Bose–Hubbard model on the Lieb lattice at filling 1/2

Each site of the infinite Lieb lattice (A sites at the corners of squares and B sites on their edges) holds any number of bosons, n = b†b. An A site (1/3 of all) has 4 neighbours, and a B site has 2 neighbours.
H = −Σ_⟨ij⟩ K_ij + Σ u_i, with K_ij = b_i†b_j + h.c. and u = n(n − 1), to which B sites add −n.
Bound e, the lowest energy per site at mean density ⟨n⟩ = 1/2.

Bounds and percentage ranges are rounded outwards (lower ends down, upper ends up). Gaps and other percentages come from the printed numbers.

Anderson's bound writes H as a sum of overlapping cluster Hamiltonians h, each at least its lowest level. A chemical potential handles the density: replacing u by v = u + 2.5n shifts e by 1.25. Each h conserves N = Σ n, so small N can be diagonalized (levels at or near the minimum are rounded down, to certified floors). For the tail of large N, h is bounded by a sum of one-site floors, since ±K_ij ≤ n_i + n_j.
A bond, from A to B, has h = −K₁₂ + ¼v₁ + ½v₂. On |0, 2⟩, |1, 1⟩, |2, 0⟩ it is [5/2, −√2, 0; −√2, 11/8, −√2; 0, −√2, 7/4]. For N = 0…3 the lowest levels are 0, −0.3145, −0.309, 0.023. For whole n the floor is 0.25n² − 0.625n ≥ 0.7n − 1.725 on A and 0.5n² − 0.75n ≥ 0.7n − 0.95 on B, so h ≥ 0.7N − 2.675, which is at least 0.125 from N = 4 on. So e ≥ −1.25 + 4/3 × (−0.3145) ≥ −1.670.

For the star of bonds around an A site, let h be u + 2.68n at the centre, plus the mean of 2u + 5.36n − 4K over its 4 neighbours. For N = 0…6 the lowest levels are 0, −0.441, −0.6519, −0.651, −0.442, −0.023, 0.61. For whole n the floor is n² − 2.32n ≥ 0.9n − 2.44 on the centre and 0.5n² − 0.66n ≥ 0.9n − 1.12 on each of 4 tips, so h ≥ 0.9N − 6.92, which is at least −0.62 from N = 7 on. The stars add up to H with u replaced by u + 2.68n, so e ≥ −1.34 + 1/3 × (−0.6519) ≥ −1.558.

Trial states bound e from above. The best Gutzwiller product of one-site states that was found has probabilities P(0), P(1), … ≈ 0.522, 0.385, 0.085, 0.008, <0.001, … with |⟨b⟩| = 0.75 on A, and 0.594, 0.354, 0.049, 0.003, <0.001, … with |⟨b⟩| = 0.67 on B. From its unrounded amplitudes, on-site energy −0.156 and hopping −1.335 give e ≤ −1.491. Products of clusters of 2 and 1 sites, holding 1/4 of the bonds, give −1.494. Those of 4 sites, holding 9/16 of the bonds, give −1.499.

In the table, a cluster's bonds first have equal weights within a class, each with its share of its ends. Then each u, n and bond gets its own weight. The chemical potential is optimized for every entry. Sectors up to the listed N (lower for a row's smaller clusters) are certified one by one, on symmetric states, which hold the lowest level by Perron–Frobenius. A double star is a bond and every bond that touches it. An asterisk means that the tail's floor is reached, so a higher N could do better. Gaps from the reweighted bounds to −1.499 are relative to T = 1.33, the size of the hopping energy in the cluster product.
clusters | sites | N ≤ | states in the largest sector | e ≥ (equal) | e ≥ (reweighted) | gap | seconds
bonds | 2 | 24 | 25 | −1.670 | −1.670 | 13% | 0.1
stars | 5, 3 | 10 | 94 | −1.573 | −1.558 | 4.4% | 0.3
double stars | 6 | 15 | 3771 | −1.555 | −1.552* | 4.0% | 2

For the double stars, leaving the weights of n, of u or of the bonds unoptimized gives −1.553, −1.554 or −1.554. With all weights free, also making equivalent sites agree on every P(n) up to n = 4 adds nothing visible. Thus −1.552 ≤ e ≤ −1.499, and the Gutzwiller bound is too high by 0.60% to 4.6% of T.

With the hopping scaled by s, using reweighted double stars:
s | e ≥ | Gutzwiller e ≤ | its largest |⟨b⟩|
1/4 | −0.622 | −0.590 | 0.62
1/2 | −0.898 (limited by the tail) | −0.850 | 0.67
3/4 | −1.218 (limited by the tail) | −1.162 | 0.72
5/4 | −1.893 (limited by the tail) | −1.828 | 0.77
3/2 | −2.238 (limited by the tail) | −2.169 | 0.79
2 | −2.933 (limited by the tail) | −2.860 | 0.81
As e is concave in s, the true hopping energy at s = 1 is at least (−2.933 + 1.499)/1 = −1.434 and at most (−1.499 + 0.898)/0.5 = −1.202.